A lower bound from overlapping impurity models for an acyclic C₁₄H₁₆ non-Kekulé diradical in the Hubbard model

The molecule is C₁₄H₁₆, with the SMILES [CH2]C(C=CC(=C)C([CH2])=CC=C)=CC=C. Its 14 carbons, numbered in that order, have one π orbital each, and the 13 bonds are 1–2–3–4–5–6, 7–8, 9–10–11, 12–13–14, 2–12, 5–7 and 7–9. The Hamiltonian is H = −t Σ hᵢⱼ + U Σ nᵢ↑nᵢ↓, where hᵢⱼ = Σσ (c†ᵢσ cⱼσ + h.c.) hops along a bond. Here t = 1 and U = 3, so energies are in units of t.

We bound E₀, the lowest energy of this finite lattice model with 14 π electrons, by writing H as small impurity models plus free electrons.

Bounds are rounded outwards (lower ones down, upper ones up, after a tiny safety margin that can shift even round values). Gaps and their percentages come from the printed numbers.

The Hückel levels are ±2.158, ±1.924, ±1.480, ±1.212, ±0.878, ±0.459 and 0 (twice), so 14 free electrons leave an open shell, with two in the two orbitals at 0. The best determinant found, with Sᶻ = 1, gives −7.611 and a matrix-product state of bond dimension 320 gives E₀ ≤ −8.825. The difference, 1.214, serves as the correlation energy.

Let P be the spin-summed density matrix of free electrons at a temperature τ. For τ = 0.7, the best of seven tried for single atoms, the chemical potential is 0.00 and the occupations, each rounded from its full value, are 1.91, 1.88, 1.78, 1.70, 1.56, 1.32, 1.00 (×2), 0.68, 0.44, 0.30, 0.22, 0.12 and 0.09. In P, atom i is tied to just one other orbital, its bath fᵢ ∝ Σ Pᵢⱼcⱼ over j ≠ i. Since 3n↑n↓ = 1.5(n − 1)² + 1.5(n − 1), we take from H, for each atom, the two-orbital piece 1.5(nᵢ − 1)² − vΣσ(c†ᵢσfᵢσ + h.c.), with fᵢ normalized. What remains has no interaction, and the lowest energies of all the parts add up to a lower bound, although the fᵢ overlap. A piece's lowest energy is 0.75 − √(0.5625 + 4v²). Below, fᵢ is row i of 100P, rounded and without its smallest entries; v is tuned; and the slack is the piece's mean in the trial state less its bound.

atom | fᵢ ∝ | v | energy ≥ | slack
1 | 50c₂ − 6c₄ − 6c₁₃ | 0.32 | −0.2360 | 0.097
2 | 50c₁ + 45c₁₂ + 44c₃ − 6c₁₄ − 4c₅ | 0.77 | −0.9630 | 0.117
3 | 51c₄ + 44c₂ − 6c₆ − 5c₁₃ − 4c₇ | 0.5 | −0.5001 | 0.102
4 | 51c₃ + 45c₅ − 6c₁ − 5c₈ − 5c₁₂ − 4c₉ | 0.55 | −0.5814 | 0.101
5 | 51c₆ + 45c₄ + 40c₇ − 4c₂ − 4c₁₀ | 0.7 | −0.8383 | 0.118
6 | 51c₅ − 6c₃ − 6c₈ − 5c₉ | 0.36 | −0.2897 | 0.069
7 | 51c₈ + 45c₉ + 40c₅ − 6c₁₁ − 4c₃ | 0.79 | −0.9990 | 0.119
8 | 51c₇ − 6c₆ − 6c₁₀ − 5c₄ | 0.32 | −0.2360 | 0.093
9 | 49c₁₀ + 45c₇ − 5c₆ − 4c₄ | 0.46 | −0.4370 | 0.153
10 | 55c₁₁ + 49c₉ − 6c₈ − 4c₅ | 0.75 | −0.9271 | 0.085
11 | 55c₁₀ − 6c₇ | 0.36 | −0.2897 | 0.083
12 | 49c₁₃ + 45c₂ − 5c₄ | 0.45 | −0.4216 | 0.154
13 | 55c₁₄ + 49c₁₂ − 6c₁ − 5c₃ | 0.76 | −0.9450 | 0.086
14 | 55c₁₃ − 6c₂ | 0.35 | −0.2760 | 0.084

The 14 pieces add up to at least −7.9399. H's one-body matrix less theirs has eigenvalues e = ±0.6367, ±0.4517, ±0.1857, ±0.0517, ±0.0029, ±0.0004 and 0 (twice), and the remainder is Σ e(n − 1) over those orbitals. With 14 electrons Σ e(n − 1) is at least −2.659, so E₀ ≥ −2.659 − 7.9399 = −10.5989. The 14 pieces' slacks add up to 1.461, which is 82% of the 1.7739 between this and the upper bound.

With P unrounded, τ sets how far the baths reach. A piece can also be a bond with its baths (orthogonalized to it and each other), any one-body terms and tuned shares of U. Each bound is found and verified in about 0.4 s for atoms and 1.9 s for bonds, and gaps are shares of the correlation energy.

τ | neighbours' share of Σ Pᵢⱼ², i ≠ j | E₀ ≥ from 14 atoms | gap | E₀ ≥ from 13 bonds | gap
0.1 | 90% | −11.266 | 201% | −9.708 | 73%
0.2 | 92% | −11.043 | 183% | −9.681 | 71%
0.3 | 94% | −10.833 | 165% | −9.615 | 65%
0.5 | 97% | −10.631 | 149% | −9.449 | 51%
0.7 | 99% | −10.606 | 147% | −9.348 | 43%
1 | 99.5% | −10.664 | 151% | −9.321 | 41%
2 | >99.9% | −10.826 | 165% | −9.429 | 50%

Without baths, the bounds and gaps are −16.222 (609%) for atoms, −13.430 (379%) for bonds, −10.807 (163%) for triples and −9.437 (50%) for connected sets of four. At best, −9.321 ≤ E₀ ≤ −8.825. At other U, the best of those temperatures give:

U | best determinant | E₀ ≤ | τ | E₀ ≥ from atoms | gap | τ | E₀ ≥ from bonds | gap
1 | −12.926 | −13.183 | 0.2 | −13.909 | 282% | 0.1 | −13.414 | 90%
2 | −9.905 | −10.733 | 0.5 | −12.112 | 167% | 0.7 | −11.137 | 49%
4 | −6.039 | −7.369 | 1 | −9.331 | 148% | 1 | −7.895 | 40%
8 | −3.191 | −4.227 | 2 | −5.930 | 164% | 2 | −4.638 | 40%